Weighted Anderson clusters for the spin-(1, 1, ½) Heisenberg triangular tube

Each cell n ∈ ℤ has spins aₙ, bₙ and cₙ of lengths 1, 1 and ½ (ħ = 1), and

H = Σₙ [aₙ·aₙ₊₁ + bₙ·bₙ₊₁ + cₙ·cₙ₊₁ + aₙ·bₙ + bₙ·cₙ + aₙ·cₙ].

Bound the ground-state energy per cell, e, by sharing each coupling among its copies in a finite cluster, equally and then optimally.

Gaps come from the printed, rounded bounds.

If the translates of K add up to H, then e is at least K's lowest level. All bounds are verified and rounded outwards. On the consecutive sites a₁, b₁, c₁, a₂, b₂, c₂ (written a₁…c₂), equal shares give

K = a₁·a₂ + b₁·b₂ + c₁·c₂ + (1/2) (a₁·b₁ + a₂·b₂ + b₁·c₁ + b₂·c₂ + a₁·c₁ + a₂·c₂).

The lowest sectors of K begin at −5.5663 for total spin 0 (9 multiplets), −4.745 for 1 (21), −3.400 for 2 (21) and −1.578 for 3 (13). So e ≥ −5.567.

On b₁…b₃, equal shares give

K = a₂·a₃ + (1/2) (b₁·b₂ + b₂·b₃ + a₂·b₂ + a₃·b₃ + b₁·c₁ + b₂·c₂) + c₁·c₂ + a₂·c₂.

The lowest sectors of K begin at −5.2144 for total spin 0 (21 multiplets), −5.183 for 1 (51), −4.221 for 2 (55) and −2.923 for 3 (39). So e ≥ −5.215.

The lowest multiplet has ⟨b₁·b₂⟩ = −1.300 and ⟨b₂·b₃⟩ = −1.317; ⟨a₂·b₂⟩ = −0.66 and ⟨a₃·b₃⟩ = −1.45; ⟨b₁·c₁⟩ = −0.95 and ⟨b₂·c₂⟩ = 0.16. To first order, moving part of a positive coupling to a copy with a higher mean raises the level. Optimizing and rounding gives

K = a₂·a₃ + 0.5 b₁·b₂ + 0.5 b₂·b₃ + c₁·c₂ + 0.75 a₂·b₂ + 0.25 a₃·b₃ + b₂·c₂ + a₂·c₂.

The lowest sectors of K begin at −4.639 for total spin 0, −5.134 for 1, −4.401 for 2 and −3.411 for 3. So e ≥ −5.134. This cluster's −5.130 in the table below uses the shares before rounding.

Matrix-product states of bond dimension χ give e ≤ −3.789 (χ = 2), −4.093 (χ = 4), −4.261 (χ = 8), −4.305 (χ = 16), −4.330 (χ = 32) and −4.336 (χ = 48). For 7 of the 13 clusters tried, picked by their results, the table has the lower bound with equal shares, that level's total spin, and the bound with optimized shares. A gap is the distance to −4.336 as a fraction of |e| ≈ 4.336.

cluster | spins | states | equal shares | total spin | gap | optimized | gap | time
a₁…c₂ | 6 | 324 | −5.567 | 0 | 28% | −5.567 | 28% | 0.02 s
c₁…c₃ | 7 | 648 | −5.326 | ½ | 23% | −5.321 | 23% | 0.05 s
a₁…a₃ | 7 | 972 | −5.132 | 1 | 18% | −5.119 | 18% | 0.09 s
b₁…b₃ | 7 | 972 | −5.215 | 0 | 20% | −5.130 | 18% | 0.08 s
a₁…b₃ | 8 | 2916 | −5.049 | 0 | 16% | −4.855 | 12% | 0.2 s
b₁…a₄ | 9 | 5832 | −4.785 | 3/2 | 10% | −4.602 | 6.1% | 0.3 s
a₁…a₄ | 10 | 17496 | −4.683 | ½ | 8.0% | −4.576 | 5.5% | 0.9 s

So −4.576 ≤ e ≤ −4.336. The lower bound comes from the row a₁…a₄, by a separate certificate that is not printed.

On a₁…a₄, the rounded shares below, listed from left to right, prove e ≥ −4.577. This cluster's −4.576 in the table above uses the shares before rounding. At the optimum, some state of the lowest level gives all copies of a term one mean. The means are uncertified.

term | copies' means at equal shares | new shares | common mean at the optimum | trial state
aₙ·aₙ₊₁ | −1.49, −1.17, −1.51 | 0.25, 0.49, 0.26 | −1.313 | −1.229
bₙ·bₙ₊₁ | −1.35, −1.36 | 0.48, 0.52 | −1.338 | −1.229
cₙ·cₙ₊₁ | −0.49, −0.44 | 0.5, 0.5 | −0.459 | −0.404
aₙ·bₙ | −1.23, −1.00, −0.99 | 0.04, 0.67, 0.29 | −1.112 | −1.143
bₙ·cₙ | −0.53, −0.27, −0.63 | 0.05, 0.72, 0.23 | −0.206 | −0.163
aₙ·cₙ | 0.14, −0.05, 0.15 | 0.08, 0.62, 0.3 | −0.148 | −0.167

With coupling J on aₙ·cₙ, the cluster b₁…b₃ has these rounded best shares. The upper bounds use χ ≤ 16.

J | equal-share bound | shares of bₙ·bₙ₊₁ | aₙ·bₙ | bₙ·cₙ | e ≥ | e ≤
0.25 | −5.224 | 0.5, 0.5 | 0.75, 0.25 | 0.25, 0.75 | −5.184 | −4.522
0.5 | −5.178 | 0.5, 0.5 | 0.75, 0.25 | 0.25, 0.75 | −5.136 | −4.426
1.5 | −5.674 | 0.5, 0.5 | 1, 0 | 0, 1 | −5.307 | −4.588
2 | −6.152 | 0.5, 0.5 | 1, 0 | 0.25, 0.75 | −5.620 | −4.975